Temple and Schur bounds for V₄ as a butterfly

All 4 sites are V⁴⁺ (s = 1/2). H = Σ J Sᵢ·Sⱼ over 5 bonds (model values, cm⁻¹):
J = 200 on 1–2
J = 50 on 1–3
J = 40 on 1–4, 2–3, 2–4
Bound E(S), the lowest energy of total spin S, and find the ground state's spin.

Bounds are rounded outwards (lower ones down, upper ones up), and the terms of Schur's sum are rounded up. Errors and differences come from the printed numbers.

With S(…) summing spins, H is H₀ = 200 S₁·S₂ + 40 S(1,2)·S(3,4) plus V = 10 S₁·S₃. If S(1,2) and S(3,4) have spins a and b, H₀ has Kambe's levels ε = 80 a(a+1) − 20 b(b+1) + 20 S(S+1) − 150. Also 10 S₁·S₃ ≥ −10×(1/2)×(1/2 + 1) = −7.5.

By Weyl, a sector's nth level is at least its nth ε − 7.5; ρ is this bound for n = 2. Its first Kambe state has ⟨H⟩ = η ≥ E, where each bond of V adds J × projection factors × the dot product of the groups it joins. V's squared elements w to other states follow from 6j symbols, and only nonzero ones are listed. Temple gives E ≥ η − Σw/(ρ − η) if η < ρ. The Schur complement gives E ≥ L if L < ρ and Σ w/(ε − 7.5 − L) ≤ η − L.

S = 1, 3 multiplets: (a, b) = (0, 1) at ε = −150, (1, 1) at 10, (1, 0) at 50.
  η = −150 + 0 = −150, and ρ = 2.5.
  To (1, 1) at 10: w = 10²×1/8 = 12.5
  To (1, 0) at 50: w = 10²×1/16 = 6.25
  Temple: E ≥ −150 − 18.75/152.5 ≥ −150.123.
  Schur: L = −150.1144 works, as 12.5/152.6144 + 6.25/192.6144 ≤ 0.08191 + 0.03245 = 0.11436 ≤ 0.1144.

S = 0, 2 multiplets: (a, b) = (0, 0) at ε = −150, (1, 1) at −30.
  η = −150 + 0 = −150, and ρ = −37.5.
  To (1, 1) at −30: w = 10²×3/16 = 18.75
  Temple: E ≥ −150 − 18.75/112.5 ≥ −150.167.
  Schur: L = −150.167 works, as 18.75/112.667 ≤ 0.1665 ≤ 0.167.

Diagonalization certifies −150.1126 ≤ E(1) ≤ −150.1125. Errors from that upper end, relative to η − E ≈ −150 + 150.1125 = 0.1125, with Schur and Ritz keeping the lowest Kambe states exactly:
  Weyl: ≥ −157.5 (6567%)
  Temple: ≥ −150.123 (9.3%)
  1 state: ≥ −150.1144 (1.7%), ≤ −150 (100%)
  2 states: ≥ −150.1139 (1.2%), ≤ −150.079 (30%)

For other spins Weyl gives E(2) ≥ 82.5 from (1, 1). That leaves S = 0 and 1 open. With every sector diagonalized, E(0) ≤ −150.1628 and any other spin has E ≥ −150.1126, so 0 is lowest, by at least 0.0502 cm⁻¹.